Delsarte–Yudin bounds for 48 axes on ℝP¹¹ with the logarithmic repulsion −ln r

N = 48 undirected axes in ℝ¹² act as classical particles. Two at an angle θ have the distance r = sin θ. The energy E sums −ln r over all 1128 pairs, and E₀ is its minimum.

Bounds are rounded outwards (lower ones down, upper ones up). Gaps come from the printed bounds.

With t = cos²θ, a pair has f(t) = −½ ln(1 − t). The zonal polynomials of ℝP¹¹ are P₁ = (12t − 1)/11, P₂ = (224t² − 84t + 3)/143, P₃ = (384t³ − 288t² + 48t − 1)/143, P₄ = (12672t⁴ − 14784t³ + 5040t² − 504t + 7)/2431, … By the addition theorem, each structure factor S_k = 1 + (1/24) Σ_pairs P_k(t) is a sum of squares. For h = Σ c_k P_k,
E = 1152 c₀ − 24 h(1) + Σ_pairs (f − h) + 24 Σ_(k≥1) c_k S_k,
so E₀ ≥ 1152 c₀ − 24 h(1) if h ≤ f and c₁, c₂, … ≥ 0.

Where should h touch f? The uniform moments are ⟨t^j⟩ = 1/12, 1/56, … If S₁ to S_m vanished, a particle's 47 partners would have Σ t^j = 48⟨t^j⟩ − 1 = 3, −1/7, … up to j = m. Rule m, the Gauss or Radau quadrature for these sums, puts w partners at each root t of a polynomial. As f's derivatives are nonnegative, its Hermite interpolant there is an h ≤ f. Each has c_k ≥ 0, and proves E₀ ≥ 24 Σ w f. The last column is the rule's own 1 + Σ w P_(m+1)(t), which no real configuration can make negative. All entries are calculated from the unrounded t and w.
m | polynomial | t (w) | f(t) | lower bound | S_(m+1)
1 | 47t − 3 | 0.064 (47) | 0.03298 | 37.200 | 0.52
At m = 2, the rule has a root outside (0, 1). Rule 1 has S₃ = 1.3, S₄ = 0.84, S₅ = 1.1, S₆ = 0.98, S₇ = 1.0, and nothing negative up to k = 12, so by duality those degrees add nothing.

The tangent at t = 0.06 is, to 6 decimals,
h = 0.030938 + 0.531915(t − 0.06)
= −0.000977 + 0.531915t
= 0.043349 + 0.487589 P₁.
Here f − h = (t − 0.06)² f⁽²⁾(ξ)/2 ≥ 0, h(1) = 0.530938 and E₀ ≥ 37.19.

The best of 1000 numerical descents has, numerically, 48 inequivalent sites, with t from 7×10⁻⁶ to 0.146. Its verified energy gives 37.200 ≤ E₀ ≤ 37.449. Random positions average 53.59, so the correlation energy (the amount that the upper bound saves) is 16.14. Relative to the correlation energy, the gap is 1.5% at degree 1.

Of the remaining gap of 0.249, Σ (f − h) supplies 99.1% (all shares are uncertified, and from unrounded values). Here the trial's pairs are assigned to the relaxed optimum's nearest shell in t:
r | partners, relaxed | partners, trial | share of gap
0.968 | 47.0 | 47 | 99.1%
The S_k supply 0.9%. Forbidding P_k at degree 1 adds the last column to the relative gap. A 0 means zero within the solvers' tolerance.
k | c_k | relaxed S_k | trial S_k | share of gap | loss
1 | 0.490 | 0 | 0.00020 | 0.9% | 230%

No slack term can exceed the gap, so a ground state has every r ≥ 0.52 (by interval bounds on the last f − h; the trial's least is 0.924) and S₁ ≤ 0.249/(24c₁) ≤ 0.022.